An electron in a layer with an electric field and a magnetic field: local-energy bounds

In effective atomic units, H = −½ d²/dz² + 20z + 18(z − 0.25)² acts in the 1D continuum region 0 < z < 1, with ψ = 0 on both walls. The electric force is 20, towards the left wall. A magnetic field B = 6 lies in the plane of the walls, and the momentum along them centres its parabola at z = 0.25. Bound E, the second level, from both sides.

Bounds, including intermediate ones, are rounded outwards (lower ones down, upper ones up). Gaps and shortfalls come from the printed numbers.

Since 1.125 + 11z + 18z² ≥ 1.125, and the second level without it is at least 19.73, E ≥ 20.85.

Put z = x and write ψ = f(x). On 0 < x < 1,
  Hf = [−4f″ + (9 + 88x + 144x²)f]/8.
The boundary conditions are f(0) = 0 and f(1) = 0. Any such f with one simple node and a bounded local energy e = Hf/f is the second eigenfunction of H − e, with eigenvalue 0, so E lies between the extremes of e. The node is put at x = 3/7. For e to stay finite, f needs f″(0) = 0, f″(1) = 0 and f″(3/7) = 0.

The simplest choice is f = 1593x − 24690x³ + 52700x⁴ − 40383x⁵ + 10780x⁶ = x(1 − x)(3 − 7x)(531 + 1770x − 3569x² + 1540x³). Then e = (202299 − 122142x + 200103x² − 45332x³ − 378416x⁴ + 221760x⁵)/(4248 + 14160x − 28552x² + 12320x³), which is least near x = 0.36 and greatest at x = 0, so 28.4 ≤ E ≤ 47.7.

Degree 8 allows:
  f = x(1 − x)(3 − 7x)(63 + 210x − 95x² − 799x³ + 976x⁴ − 323x⁵) = 189x − 1944x³ + 23x⁴ + 10253x⁵ − 16322x⁶ + 10062x⁷ − 2261x⁸,
  f′ = 189 − 5832x² + 92x³ + 51265x⁴ − 97932x⁵ + 70434x⁶ − 18088x⁷,
  f″ = −11664x + 276x² + 205060x³ − 489660x⁴ + 422604x⁵ − 126616x⁶,
  8·Hf = 48357x + 15528x² − 810520x³ + 1787775x⁴ − 1876051x⁵ + 1265142x⁶ + 130654x⁷ − 1485261x⁸ + 1249960x⁹ − 325584x¹⁰,
  e = (16119 + 58906x − 111431x² + 87041x³ − 75208x⁴ − 32075x⁵ + 112120x⁶ − 46512x⁷)/(504 + 1680x − 760x² − 6392x³ + 7808x⁴ − 2584x⁵).
Expand both polynomials in x^j(1 − x)^(7 − j):
j | numerator | denominator | ratio
0 | 16119 | 504 | 31.98
1 | 171739 | 5208 | 32.98
2 | 580504 | 19904 | 29.17
3 | 977641 | 32648 | 29.94
4 | 900931 | 25880 | 34.81
5 | 372326 | 10672 | 34.89
6 | 79624 | 2496 | 31.90
7 | 8960 | 256 | 35.00
The denominators are positive, so f has no other zero and e is a weighted mean of the ratios. Rows 2 and 7, rounded outwards, prove 29.16 ≤ E ≤ 35.00. Subdivision sharpens that to 30.94 ≤ E ≤ 35.00, with e least near x = 0.29.

The next level is Δ ≈ 24.8 higher. Polynomials that share a numerical solution's node, near x = 0.4186, are fitted to flatten e about its energy. Checked exactly, they give:
degree | lower | upper | gap/Δ | seconds
8 | 31.2 | 33.6 | 0.097 | 0.01
10 | 32.32 | 32.58 | 0.010 | 0.02
12 | 32.442 | 32.464 | 8.9e-4 | 0.03
14 | 32.4525 | 32.4538 | 5.2e-5 | 0.04
17 | 32.4531692 | 32.4531746 | 2.2e-7 | 0.06

At E ≈ 32.45 the eigenfunction's series begins x − 10.4x³ + 1.83x⁴ + 34.5x⁵, and f/189 begins x − 10.3x³ + 0.122x⁴ + 54.2x⁵. The printed f of degree 8 has ⟨z⟩ ≈ 0.5158, against 0.5179 for the eigenfunction (both uncertified). Its bounds are 0.16 Δ apart, while its mean energy is only 2.2e-4 Δ below E (from unrounded values). With the node held at 3/7, the fit of degree 17 gives only 30.8 ≤ E ≤ 33.5, a gap of 0.11 Δ. The comparison bound falls short of the best upper bound by 0.47 Δ (potential's minimum).

Local-energy bounds on the same level as the outer wall moves:
outer wall's z | lower | upper
0.7 | 48.166 | 48.167
0.9 | 35.350 | 35.351
1 | 32.453 | 32.454
1.3 | 29.617 | 29.618